Raising a lower bound with batches of operators: 4 electrons in 5 orbitals of CrF(CH₃)₂⁺

CrF(CH₃)₂⁺, trigonal planar at the metal. Its heavy atoms lie in the yz plane. Bond lengths in Å: Cr–C3 2.00. We keep 4 electrons in 5 atom-centred combinations of ROHF/def2-SVP orbitals of the triplet, and freeze the other 46. They are 1 = sd(Cr→C3), 2 = sp(C3→Cr), 3 = dxz(Cr), 4 = dxy(Cr), 5 = sd(Cr).

Let a_p and b_p remove an up and a down electron from orbital p, and E_pq = a_p†a_q + b_p†b_q. Then H = Σ h_pq E_pq + ½ Σ (pq|rs) (E_pq E_rs − δ_qr E_ps) is defined by these rounded integrals, with h_pq = h_qp and (pq|rs) = (qp|rs) = (rs|pq). Any others are set to zero. That can drop small repulsion integrals, apart from their mean field, which we add to h. With that and the rounding, this H is only a model of the active space. Energies are in millihartree.
h11 = −2363, h22 = −1722, h33 = −2620, h44 = −2588, h55 = −2014, h12 = −208, h14 = 4, h15 = 334, h25 = −134, h34 = −19, h45 = 4
(11|11) = 643, (11|22) = 331, (11|33) = 678, (11|44) = 663, (11|55) = 487, (22|22) = 628, (22|33) = 319, (22|44) = 310, (22|55) = 272, (33|33) = 834, (33|44) = 766, (33|55) = 557, (44|44) = 830, (44|55) = 556, (55|55) = 455
(12|12) = 12, (13|13) = 24, (14|14) = 26, (15|15) = 39, (23|23) = 2, (24|24) = 2, (25|25) = 5, (34|34) = 33, (35|35) = 15, (45|45) = 14
(11|12) = 5, (11|14) = −2, (11|15) = −102, (11|25) = 28, (11|34) = 12, (11|45) = −2, (22|12) = 29, (22|15) = −22, (22|25) = −3, (22|34) = 8, (33|14) = −2, (33|15) = −118, (33|25) = 38, (33|45) = −2, (44|14) = −2, (44|15) = −109, (44|25) = 36, (44|45) = −2, (55|15) = −69, (55|25) = 25
(12|15) = 2, (13|14) = −2, (13|24) = 3, (13|45) = 4, (14|35) = 5, (14|45) = −6, (15|25) = −8, (15|34) = −8, (23|35) = 2, (24|45) = 3

E₀ is the lowest energy of this finite-basis H for N↑ = 3 up and N↓ = 1 down electrons. Write u_p = a_p†a_p and d_p = b_p†b_p for the occupations. ⟨H⟩ is linear in the moments, the expectation values of normal-ordered products, which make up the reduced density matrices (RDMs). As H is real, we can take the state to be real, so that a product and its adjoint have the same moment. Minimizing ⟨H⟩ over all values of the moments that meet a chosen set of necessary conditions is a semidefinite program, and gives a lower bound (the variational 2-RDM method, or bootstrap).

The N-representability conditions that we impose are:
- Sum rules: ⟨(N↑ − 3)X⟩ = ⟨(N↓ − 1)X⟩ = 0, where X is 1, a_p†a_q or b_p†b_q.
- Box bounds: a product of occupations has a moment between 0 and 1, and any other moment is within ±0.5.
- ⟨A†A⟩ ≥ 0 for each single operator A that is a product of one or two creators or annihilators.
- The square O†O has ⟨O†O⟩ ≥ 0 for every real combination O of the operators in a chosen basis, so that their moment matrix ⟨A†B⟩ is positive semidefinite. It has a block for each way of changing N↑ and N↓: a†a (with b†b and 1), a†b, b†a, aa, ba, bb, a†a†, a†b†, b†b†, a, b, a† and b†. Complete blocks give the P (pair), Q (hole pair) and G (particle–hole) conditions.

This H is small enough to diagonalize, so we do that first. To make a trial state, we take the main kets of the exact lowest state, and optimize and round their amplitudes. This trial state, which we don't normalize, gives an upper bound. In its kets, pq creates the singlet pair a_p†b_q† + a_q†b_p†, pp creates a_p†b_p†, and a lone p creates a_p†.
ψ = 50|12 3 4⟩ + 30|11 3 4⟩ + 30|22 3 4⟩ − 9|14 2 3⟩ − 8|25 3 4⟩ + 4|34 1 2⟩ + 3|45 2 3⟩ + |14 3 5⟩
Its energy is U ≈ −6540.734, and its correlation energy, counted from the determinant of its most occupied natural orbitals, is 39. The orbitals hold 0.98, 1.00, 1.00, 1.00 and 0.02 electrons. By the gap we mean U minus the lower bound, and by a gain or loss a rise or fall of the lower bound. We also solve with complete blocks beforehand, and use that bound and E₀ to judge our progress and decide when to stop.

We start from 37 operators, and add 38 by a quick search that, after each solve, takes the candidate with the highest estimated gain per operator. That gives this basis:
Block a†a: 1, u1, a1†a2, a1†a5, a2†a1, u2, a2†a5, a3†a4, a4†a3, u4, a5†a1, d1, b1†b2, b1†b5, b2†b1, d2, b2†b5, d3, b3†b4, b4†b3
Block a†b: all but a1†b3, a1†b4, a2†b3, a2†b4, a3†b1, a3†b2, a3†b5, a4†b1, a4†b2, a5†b3 and a5†b4
Block b†a: b1†a1, b1†a2, b2†a1, b2†a2
Block aa: a2a1, a5a2
Block ba: b1a1, b2a1, b5a1, b1a2, b2a2, b5a2, b3a3, b4a3, b3a4, b4a4, b1a5, b2a5, b5a5
Block bb: all but b4b1, b3b2, b5b3 and b5b4
Block a†a†: a1†a2†, a3†a4†
Block a†b†: a1†b1†, a1†b2†, a2†b1†, a2†b2†, a5†b2†
Block b†b†: b1†b2†
Block a: a1, a2
Block b: b1, b2
Block a†: a1†, a2†
Block b†: b1†, b2†
The bound is then −6568.66.

For a large molecule, one solve for each operator is too slow, so here we add batches of up to 4. A candidate is an operator or small group that would give its block a negative eigenvalue at the minimizer, and its square is that of the lowest eigenvector. In each round we shortlist up to 80 candidates, by cheap estimates that use ψ. Choices are made before rounding, and ties or very near ties are broken arbitrarily. Gains, losses and computed bounds follow from the rounded gaps, so a very small gain or loss shows as zero. Moments, matrix entries, weights and other diagnostics are each rounded from unrounded values, so they can disagree in the last digits, or show as zero when small. Numbers are computed in floating point unless they are called proved. Proved bounds are rounded outwards, and the windows between them come from the printed numbers, as do percentages. By the minimizer we mean the optimal moments, taken near their analytic centre if they aren't unique.

If a square averages to −v at the minimizer, forcing it up to zero should raise the bound by about kv²/2, where k is its stiffness. A new operator often gains more than that, since it allows other squares too. One extra solve gives the stiffness of every square: 1/k = gᵀ(∇²Φ)⁻¹g, where g is the gradient of that average with respect to the independent moments, and Φ = −μ Σ log det is the interior-point solver's barrier, summed over the blocks and scalar inequalities, at the central path's point with μ = gap/200.

Candidates can overlap, if they push the minimizer the same way. With C_ij = g_iᵀ(∇²Φ)⁻¹g_j, the overlap of two is C_ij/√(C_ii C_jj), and a batch's joint estimate is the maximum of w·v − wᵀCw/2 over weights w ≥ 0. We fill batches in several ways: by violation per operator, by estimate per operator, by whatever adds most to the joint estimate per operator, and by estimate within each of the two most promising blocks, if that gives a full batch that is new. We then solve again for each batch and keep the best. The gains of single candidates and pairs are shown only for comparison, and the pairs are mostly those with the lowest and highest overlaps.

The dual solution is a certificate: it writes ⟨H⟩ as the bound plus nonnegative terms, such as weighted squares. A term's slack is its value in ψ, so the slacks add up to the gap and show where the bound, or ψ, falls short. In a tight certificate, an operator's square can therefore have a large weight only if the operator nearly annihilates ψ. A certificate's split into squares isn't unique, so squares that we quote in different places can come from different splits.

Round 1. The gap is 27.93.
Slack in each block or other part of the certificate, leaving out any that rounds to zero: box bounds 19.7, a†a 2.8, a†b 2.8, aa 0.2, ba 2.0, a†b† 0.4.
The off-diagonal moments that lower the minimizer's energy most, relative to ψ, are ⟨b2†b5⟩ = 0.04 (−0.02 in ψ; coefficient −268 in ⟨H⟩, counting every term with this moment), ⟨u1b1†b5⟩ = 0.04 (0.00 in ψ; coefficient −204 in ⟨H⟩) and ⟨u3b1†b5⟩ = 0.000 (−0.033 in ψ; coefficient −236 in ⟨H⟩).
The candidates in any of the batches:
add | lowest eigenvector of the enlarged matrix | eigenvalue −v | eigenvector's square in ψ | k | kv²/2 | gain
a2†a4 | 0.8 a2†a5 − 0.6 a2†a4 + 0.2 a2†a1 − 0.07 u2 + … | −0.53 | 0.20 | 33 | 4.6 | 2.98
a3†a1 | 0.7 a3†a4 + 0.7 a3†a1 + … | −0.70 | 0.003 | 36 | 8.8 | 2.85
a4†a1 | 0.7 a4†a1 + 0.4 d2 + 0.4 u2 + 0.3 a5†a1 + … | −0.73 | 0.10 | 8.5 | 2.3 | 3.73
a4†a5 | 0.7 a4†a5 − 0.3 a1†a5 + 0.3 d2 + 0.3 u2 + … | −1.0 | 0.04 | 13 | 6.5 | 5.67
a2†b4 | 0.7 a2†b4 − 0.5 a2†b1 − 0.4 a2†b5 + 0.09 a2†b2 + … | −0.80 | 0.007 | 16 | 5.1 | 4.90
a5†b4 | 0.7 a5†b4 − 0.5 a5†b1 − 0.4 a5†b5 + 0.2 a4†b4 + … | −0.81 | 0.034 | 10 | 3.3 | 4.49
a4a2 | 0.6 a4a2 − 0.6 a2a1 + 0.6 a5a2 | −0.52 | 0.15 | 39 | 5.3 | 1.95
b4a2 | 0.7 b4a2 + 0.5 b5a2 + 0.5 b1a2 − 0.08 b2a1 + … | −0.68 | 0.016 | 23 | 5.3 | 2.14
b5a3 | 0.7 b4a3 − 0.7 b5a3 + 0.03 b3a4 + … | −0.48 | 0.005 | 32 | 3.7 | 0.99
b2a4 | 0.6 b2a5 + 0.6 b2a4 + 0.5 b2a1 − 0.1 b1a2 + … | −0.47 | 0.20 | 28 | 3.1 | 3.36
b4a5 | 0.7 b4a5 + 0.5 b5a5 + 0.5 b1a5 − 0.2 b4a4 + … | −0.74 | 0.001 | 17 | 4.7 | 2.28
a1†a3† | 0.7 a1†a3† + 0.7 a3†a4† | −0.75 | <0.001 | 43 | 12 | 3.00
Some pairs of them:
one | other | overlap | gain from both
a3†a1 | a4†a1 | 0.14 | 5.62
a3†a1 | a1†a3† | 0.91 | 3.00
a4†a5 | b4a5 | −0.29 | 7.97
a5†b4 | b4a5 | 0.62 | 4.49
The batches:
filled by | candidates | sum of estimates | joint estimate | gain
most violated | a4†a5; a5†b4; a2†b4; a1†a3† | 26.9 | 26 | 12.71
highest estimates | a1†a3†; a3†a1; a4†a5; a4a2 | 32.6 | 17 | 7.67
best joint estimate | a1†a3†; b4a2; a5†b4; a4†a5 | 27.1 | 30 | 16.00
block ba only | b4a2; b4a5; b5a3; b2a4 | 16.8 | 16 | 8.82
block a†a only | a3†a1; a4†a5; a2†a4; a4†a1 | 22.2 | 16 | 9.63
We keep a4†a5, a5†b4, b4a2 and a1†a3†. Since a4†a5 takes an electron from the nearly empty sd(Cr), it nearly annihilates ψ, and its square averages to only 0.0016 there. The new certificate has a4†a5 in the square of a4†a5 + 0.31 u2 − 0.26 d1 − 0.26 d3 + …, with weight 6.6, and its cross terms with a4†a5 supply −3.5 of the coefficient −4 of ⟨d3a4†a5⟩ in ⟨H⟩.

Round 2. The gap is 11.93.
Terms with most slack, taking at most one from each block: the square of b4a4 + 0.94 b3a3 + 0.58 b5a5 − 0.46 b5a1 + … with weight 40 has 2.6; the square of a4†b4 + 0.92 a3†b3 − 0.69 a2†b5 − 0.68 a1†b1 + … with weight 29 has 2.1.
The candidates in any of the batches:
add | eigenvector | −v | in ψ | k | kv²/2 | gain
a1†a3 | 0.8 a4†a5 − 0.5 a1†a3 + 0.08 a4†a3 − 0.05 b1†b2 + … | −0.31 | 0.14 | 31 | 1.5 | 0.84
a4†a1 | 0.7 a4†a1 + 0.6 d2 − 0.2 d3 − 0.2 b2†b1 + … | −0.45 | 0.038 | 2.9 | 0.29 | 1.86
u5 | 0.5 u5 − 0.4 u1 + 0.3 d2 − 0.3 d3 + … | −0.032 | 0.010 | 860 | 0.44 | 1.99
b5†b1 | 0.5 a2†a1 + 0.4 u1 − 0.4 u2 − 0.2 b5†b1 + … | −0.023 | 0.014 | 5400 | 1.4 | 2.93
b5†b2 | 0.5 a1†a2 − 0.5 u1 + 0.4 u2 + 0.2 b5†b2 + … | −0.025 | 0.019 | 4900 | 1.5 | 3.22
a4†b2 | 0.7 a4†b2 − 0.7 a1†b2 − 0.1 a2†b2 + 0.09 a1†b1 + … | −0.48 | 0.016 | 8.4 | 1.0 | 2.45
a1†a5† | 0.8 a3†a4† − 0.5 a1†a5† + 0.07 a1†a2† + … | −0.33 | 0.12 | 84 | 4.6 | 1.00
a2†a4† | 0.8 a1†a3† − 0.6 a2†a4† + 0.03 a1†a2† + … | −0.012 | 0.0001 | 350 | 0.03 | 0.08
a3†a5† | 0.7 a1†a3† + 0.7 a3†a5† − 0.05 a3†a4† | −0.014 | 0.0013 | 860 | 0.08 | 0.25
a4†a5† | 0.8 a1†a3† + 0.6 a4†a5† − 0.1 a3†a4† + … | −0.013 | 0.0015 | 720 | 0.06 | 0.38
a2†b5† | 0.8 a2†b2† + 0.4 a1†b2† + 0.3 a2†b1† + 0.2 a2†b5† + … | −0.025 | 0.017 | 6500 | 2.0 | 3.51
a4†b2† | 0.7 a4†b2† + 0.6 a1†b2† − 0.2 a2†b1† + 0.2 a2†b2† + … | −0.36 | 0.019 | 1.3 | 0.08 | 0.00
Some pairs of them:
one | other | overlap | gain from both
a1†a3 | a4†b2† | −0.28 | 1.90
u5 | a4†a5† | −0.05 | 2.12
b5†b1 | b5†b2 | 0.91 | 3.44
b5†b2 | a2†b5† | 0.83 | 3.88
The batches:
filled by | candidates | sum of estimates | joint estimate | gain
most violated | a4†b2; a4†a1; a4†b2†; a1†a5† | 5.97 | 5.5 | 3.45
highest estimates | a1†a5†; a2†b5†; a1†a3; b5†b2 | 9.6 | 6.5 | 4.88
best joint estimate | a1†a5†; a2†b5†; a4†b2; u5 | 8.04 | 8.0 | 8.44
block a†a† only | a1†a5†; a3†a5†; a4†a5†; a2†a4† | 4.77 | 4.6 | 1.70
block a†a only | a1†a3; b5†b2; b5†b1; u5 | 4.84 | 3.8 | 6.08
We keep u5, a4†b2, a1†a5† and a2†b5†. The new certificate has u5 in the square of d2 + 0.89 u5 + 0.77 u2 − 1.16 + …, with weight 43.

Round 3. The gap is 3.49.
Slack by part: a†a 0.60, a†b 1.05, aa 0.30, ba 1.34, a†b† 0.20.
Terms with most slack: the square of b3a3 + 0.84 b4a4 + 0.7 b5a5 + 0.37 b1a1 + … with weight 75 has 1.2; the square of a4†b4 + 0.93 a3†b3 − 0.39 a1†b1 − 0.28 a5†b5 + … with weight 52 has 0.8.
The candidates in any of the batches:
add | eigenvector | −v | in ψ | k | kv²/2 | gain
a5†a2 | 0.4 a3†a4 − 0.4 u5 + 0.3 a5†a2 − 0.3 a5†a1 + … | −0.013 | 0.0069 | 790 | 0.07 | 0.19
a5†a4 | 0.4 d1 + 0.4 u1 − 0.3 u2 − 0.1 a5†a4 + … | −0.0081 | 0.013 | 820 | 0.03 | 0.10
b2†b4 | 0.7 b2†b4 + 0.6 u5 + 0.2 a1†a2 − 0.2 u1 + … | −0.049 | 0.010 | 0.41 | <0.01 | 0.03
d4 | 0.6 d4 − 0.4 a3†a4 − 0.3 a4†a3 + 0.3 a1†a5 + … | −0.0050 | 0.0044 | 1700 | 0.02 | 0.13
b5†b1 | 0.4 a1†a5 − 0.3 u1 + 0.3 a1†a2 + 0.09 b5†b1 + … | −0.0022 | 0.0027 | 13000 | 0.03 | 0.11
b4a5 | 0.7 b4a5 + 0.5 b2a5 + 0.4 b1a5 − 0.1 b4a2 + … | −0.065 | 0.0009 | 0.50 | <0.01 | 0.03
a1†b5† | 0.8 a2†b2† + 0.5 a1†b2† + 0.1 a2†b5† + 0.1 a1†b5† + … | −0.00064 | 0.00091 | 210000 | 0.04 | 0.13
a3†b3† | 0.7 a3†b3† + 0.5 a2†b2† + 0.3 a1†b1† + 0.3 a1†b2† + … | −0.047 | 0.0008 | 260 | 0.29 | 0.32
a4†b3† | 0.7 a4†b3† + 0.5 a2†b2† + 0.4 a1†b1† + 0.3 a1†b2† + … | −0.047 | 0.0034 | 28 | 0.03 | 0.05
a4†b4† | 0.7 a4†b4† + 0.5 a2†b2† + 0.3 a1†b1† + 0.3 a1†b2† + … | −0.029 | 0.0005 | 260 | 0.11 | 0.14
a5†b5† | 0.8 a2†b2† + 0.4 a1†b2† + 0.3 a2†b1† + 0.03 a5†b5† + … | −0.0010 | 0.0017 | 140000 | 0.07 | 0.18
Some pairs of them:
one | other | overlap | gain from both
a5†a2 | d4 | 0.51 | 0.35
b2†b4 | b5†b1 | −0.01 | 0.15
a1†b5† | a5†b5† | 0.61 | 0.19
a3†b3† | a4†b4† | −0.55 | 0.81
The batches:
filled by | candidates | sum of estimates | joint estimate | gain
most violated | b4a5; b2†b4; a4†b3†; a3†b3† | 0.32 | 0.29 | 0.43
highest estimates | a3†b3†; a4†b4†; a5†b5†; a5†a2 | 0.54 | 1.0 | 1.23
best joint estimate | a3†b3†; a4†b4†; a5†b5†; a5†a2 | 0.54 | 1.0 | 1.23
block a†b† only | a3†b3†; a4†b4†; a5†b5†; a1†b5† | 0.51 | 1.0 | 1.10
block a†a only | a5†a2; b5†b1; a5†a4; d4 | 0.15 | 0.13 | 0.79
We keep a5†a2, a3†b3†, a4†b4† and a5†b5†. The operator a5†a2 − 0.9 a5†a1 takes an electron from the antibonding combination of sp(C3→Cr) and sd(Cr→C3), φ2 − 0.9φ1 (where φ_p is orbital p), which holds only 0.05 up electrons. So its square averages to only 0.085 in ψ, against 0.43 for a5†a2 alone.

Round 4. The gap is 2.256.
Slack by part: a†a 0.53, a†b 0.86, aa 0.28, ba 0.27, a†b† 0.32.
The candidates in any of the batches:
add | eigenvector | −v | in ψ | k | kv²/2 | gain
a5†a4 | 0.5 d1 + 0.4 b2†b1 − 0.4 d2 − 0.09 a5†a4 + … | −0.0059 | 0.0087 | 1500 | 0.026 | 0.096
d4 | 0.6 d4 + 0.4 u4 − 0.4 a3†a4 + 0.3 a1†a5 + … | −0.0030 | 0.0012 | 7400 | 0.033 | 0.133
b5†b1 | 0.4 u1 + 0.4 a2†a1 − 0.4 a1†a2 − 0.08 b5†b1 + … | −0.0017 | 0.0016 | 23000 | 0.033 | 0.100
b5†b2 | 0.5 a1†a2 + 0.4 u2 − 0.3 u1 + 0.07 b5†b2 + … | −0.0019 | 0.0018 | 19000 | 0.034 | 0.107
a1†b3 | 0.7 a4†b2 + 0.7 a1†b3 + 0.04 a4†b3 − 0.03 a5†b4 + … | −0.047 | 0.0002 | 14 | 0.015 | 0.033
b4a5 | 0.7 b4a5 + 0.5 b2a5 + 0.5 b1a5 − 0.08 b4a2 + … | −0.059 | 0.0007 | 0.31 | 0.001 | 0.007
a1†b5† | 0.8 a2†b2† + 0.5 a1†b2† + 0.2 a2†b1† + 0.06 a1†b5† + … | −0.000086 | 0.00062 | 950000 | 0.004 | 0.017
a2†b4† | 0.8 a2†b2† + 0.4 a1†b2† + 0.3 a1†b1† + 0.1 a2†b4† + … | −0.0074 | 0.0085 | 8.3 | <0.001 | 0.000
a3†b4† | 0.7 a3†b4† + 0.4 a2†b2† + 0.4 a1†b1† + 0.3 a1†b2† + … | −0.083 | 0.0028 | 16 | 0.055 | 0.047
a4†b3† | 0.7 a4†b3† − 0.5 a2†b2† − 0.4 a1†b1† − 0.3 a1†b2† + … | −0.060 | 0.0038 | 15 | 0.027 | 0.032
Some pairs of them:
one | other | overlap | gain from both
b5†b1 | b5†b2 | 0.77 | 0.203
b5†b2 | a2†b4† | 0.00 | 0.107
b4a5 | a2†b4† | −0.92 | 0.170
a3†b4† | a4†b3† | 0.93 | 0.076
The batches:
filled by | candidates | sum of estimates | joint estimate | gain
most violated | a3†b4†; a4†b3†; b4a5; a1†b3 | 0.098 | 0.056 | 0.088
highest estimates | a3†b4†; b5†b1; d4; b5†b2 | 0.155 | 0.13 | 0.358
best joint estimate | a3†b4†; b5†b1; d4; a5†a4 | 0.147 | 0.14 | 0.454
block a†a only | b5†b1; d4; b5†b2; a5†a4 | 0.126 | 0.10 | 0.450
block a†b† only | a3†b4†; a4†b3†; a1†b5†; a2†b4† | 0.086 | 0.059 | 0.093
We keep a5†a4, d4, b5†b1 and a3†b4†.

With 16 operators added, the bound is −6542.536 and the gap is 1.802. We stop here, because none of the batches that we try next would close even a twentieth of the gap.

To judge what completing one block would gain, we can add up kv²/2 over the negative eigenvectors that it would have at the last minimizer:
block | lowest eigenvalue | Σ kv²/2 | gain
a†a | −0.11 | 0.003 | 1.053
a†b | −0.044 | <0.001 | 0.356
b†a | −0.052 | 0.001 | 0.722
aa | −0.054 | <0.001 | 0.006
ba | −0.057 | 0.001 | 1.066
bb | −0.0036 | 0.024 | 0.058
a†a† | −0.065 | 0.001 | 0.118
a†b† | −0.069 | 0.002 | 0.116
b†b† | 0.021 | 0 | 0.000
Completing every block, which gives all of P, Q and G, would leave a gap of 0.613. Adding the T1 and T2 conditions as well, ⟨O†O + OO†⟩ ≥ 0 for every cubic O, would leave 0.610.

The sum-of-squares certificate for the conditions that we chose, rounded to rational numbers and verified in exact arithmetic, proves E₀ ≥ −6542.536. These are some of its main squares:
weight | operator | slack
271 | u2 − 0.5 d4 − 0.5 d3 − 0.55 + … | 0.09
185 | a2†b2† + 0.46 a1†b2† + 0.37 a2†b1† + 0.26 a1†b1† + … | 0.13
176 | b2a2 − 0.53 b2a5 − 0.51 b2a1 − 0.27 b1a2 + … | 0.0004
73 | u1 − 0.55 a1†a2 + 0.51 a1†a5 − 0.46 + … | 0.24
72 | b1a1 − 0.74 b2a1 + 0.2 b5a2 + 0.19 b1a2 + … | 0.002
39 | b2†b1 + 0.76 d1 − 0.55 a2†a1 + 0.54 d3 + … | 0.03
The operator a2†b2† + 0.9 a2†b1† puts an electron into the bonding combination of sp(C3→Cr) and sd(Cr→C3), φ2 + 0.9φ1, which already holds 0.95 down electrons. So its square averages to only 0.043 in ψ, against 0.15 for a2†b2† alone.
The operator b2a2 − 0.9 b2a1 takes an electron from the antibonding combination of sp(C3→Cr) and sd(Cr→C3), φ2 − 0.9φ1, which holds only 0.05 up electrons. So its square averages to only 0.037 in ψ, against 0.15 for b2a2 alone.
The operator u1 − 1.2 a1†a2 takes an electron from the antibonding combination of sd(Cr→C3) and sp(C3→Cr), φ1 − 1.2φ2, which holds only 0.05 up electrons. So its square averages to only 0.11 in ψ, against 0.56 for u1 alone.

With the trial state, we have proved −6542.536 ≤ E₀ ≤ −6540.733, a window of 1.803, or 4.6% of ψ's correlation energy. Our earlier diagonalization gave E₀ ≈ −6541.343, so the lower bound is off by 1.193 and the upper by 0.610.